A two-dimensional donor in a 135° sector with a harmonic potential: hypervirial bounds

In effective atomic units, H = −½∇² − 1/r + 0.005r² acts in the 2D continuum region r < 5, 0 < φ < 3π/4, with ψ = 0 at r = 5 and ψ = 0 on the flat part of the boundary. The wave function is regular at r = 0. Use moments of the density to locate E, the second level with the angular factor sin(4φ/3), and its force on the wall at r = R = 5, meaning −∂E/∂R at fixed potential. Levels are counted within that sector.

Bounds, including intermediate ones, are rounded outwards (lower ones down, upper ones up). Gaps come from the printed numbers.

With r = 5x and e = 50E, u = √r × (radial function) obeys −u″ + Qu = eu, where Q = (55/36)/x² − 10/x + (25/4)x². Let ∫u² dx = 1 and w = u′(1)². For g(0) = 0, the commutator with g∂ + ∂g gives ⟨Dg⟩ = g(1)w, where Dg = ½g‴ + 2(e − Q)g′ − Q′g. So
  g = x: w = 2e + 10⟨1/x⟩ − 25⟨x²⟩
  g = x²: w = 4e⟨x⟩ − (55/18)⟨1/x⟩ + 30 − (75/2)⟨x³⟩
  g = x³: w = 6e⟨x²⟩ − 28/9 + 50⟨x⟩ − 50⟨x⁴⟩
  g = x⁴: w = 8e⟨x³⟩ + (17/6)⟨x⟩ + 70⟨x²⟩ − (125/2)⟨x⁵⟩
  g = x⁵: w = 10e⟨x⁴⟩ + (160/9)⟨x²⟩ + 90⟨x³⟩ − 75⟨x⁶⟩
  g = x⁶: w = 12e⟨x⁵⟩ + (805/18)⟨x³⟩ + 110⟨x⁴⟩ − (175/2)⟨x⁷⟩
  g = x⁷: w = 14e⟨x⁶⟩ + (260/3)⟨x⁴⟩ + 130⟨x⁵⟩ − 100⟨x⁸⟩
  g = x⁸: w = 16e⟨x⁷⟩ + (2639/18)⟨x⁵⟩ + 150⟨x⁶⟩ − (225/2)⟨x⁹⟩
If Dg > 0 inside and g(1) ≤ 0, the two sides have opposite signs, so no level has that e. Dg is linear in e, so checking two energies excludes all between. The windows below are placed knowing the levels, from local-energy bounds.

g = x + x² − 190x³ + 1037x⁴ − 2228x⁵ + 2339x⁶ − 1205x⁷ + 245x⁸ has g(1) = 0 and
  x·Dg = e(2x + 4x² − 1140x³ + 8296x⁴ − 22280x⁵ + 28068x⁶ − 16870x⁷ + 3920x⁸) + 125/18 + (5590/9)x − (39371/6)x² + (296605/9)x³ − (863570/9)x⁴ + (487070/3)x⁵ − (1669885/9)x⁶ + 203850x⁷ − (409325/2)x⁸ + 120500x⁹ − (55125/2)x¹⁰.
At e = 8 that is 125/18 + (5734/9)x − (39179/6)x² + (214525/9)x³ − (266258/9)x⁴ − (47650/3)x⁵ + (351011/9)x⁶ + 68890x⁷ − (346605/2)x⁸ + 120500x⁹ − (55125/2)x¹⁰, which stays above 2.8 on 0 < x < 1, coming closest near x = 0.59.
At e = 14 that is 125/18 + (5842/9)x − (39035/6)x² + (152965/9)x³ + (181726/9)x⁴ − (448690/3)x⁵ + (1866683/9)x⁶ − 32330x⁷ − (299565/2)x⁸ + 120500x⁹ − (55125/2)x¹⁰, which stays above 0.45 on 0 < x < 1, coming closest near x = 0.75.
This excludes 8 ≤ e ≤ 14.

g = x + 2x² − 182x³ + 1026x⁴ − 2361x⁵ + 2690x⁶ − 1512x⁷ + 336x⁸ has g(1) = 0 and
  x·Dg = e(2x + 8x² − 1092x³ + 8208x⁴ − 23610x⁵ + 32280x⁶ − 21168x⁷ + 5376x⁸) + 35/9 + (5636/9)x − 6193x² + (89465/3)x³ − (830360/9)x⁴ + 173960x⁵ − (634271/3)x⁶ + 227475x⁷ − 235375x⁸ + 151200x⁹ − 37800x¹⁰.
At e = 18 that is 35/9 + (5960/9)x − 6049x² + (30497/3)x³ + (499336/9)x⁴ − 251020x⁵ + (1108849/3)x⁶ − 153549x⁷ − 138607x⁸ + 151200x⁹ − 37800x¹⁰, which stays above 0.76 on 0 < x < 1, coming closest near x = 0.27.
At e = 20 that is 35/9 + (5996/9)x − 6033x² + (23945/3)x³ + (647080/9)x⁴ − 298240x⁵ + (1302529/3)x⁶ − 195885x⁷ − 127855x⁸ + 151200x⁹ − 37800x¹⁰, which stays above 0.25 on 0 < x < 1, coming closest near x = 0.26.
This excludes 18 ≤ e ≤ 20.

Local-energy bounds show that the second level is the only one between e = 20 and 60, with the next Δ ≈ 54.4 higher. For each degree of g, linear programs extend chains of excluded windows inwards from those two values until the steps become small, each aimed part of the way to the known level and checked exactly. On what is left, any g with g(1) = 1 puts w between the extremes of Dg.
degree | new windows | e ≥ | e ≤ | gap/Δ | w ≥ | w ≤ | seconds
4 | 0 | 20 | 60 | 0.74 | – | – | 0.04
6 | 0 | 20 | 60 | 0.74 | – | – | 0.07
8 | 1 | 20 | 60 | 0.74 | – | – | 0.1
10 | 4 | 31 | 60 | 0.53 | – | – | 0.2
12 | 15 | 32.78 | 33.45 | 0.012 | 82.7 | 84.2 | 0.6
14 | 13 | 33.069 | 33.111 | 7.7e-4 | 83.367 | 83.454 | 0.7
16 | 13 | 33.0872 | 33.0919 | 8.6e-5 | 83.4048 | 83.4145 | 0.9
The best of these give 0.661744 ≤ E ≤ 0.661838, and the force w/(2R³) = w/250 lies between 0.333619 and 0.333658.

The eigenfunction has e ≈ 33.09, ⟨1/x⟩ ≈ 2.596, ⟨x⟩ ≈ 0.5350 and ⟨x²⟩ ≈ 0.3493 (uncertified), so the first relation reads w ≈ 66.18 + 25.96 − 8.73 ≈ 83.4.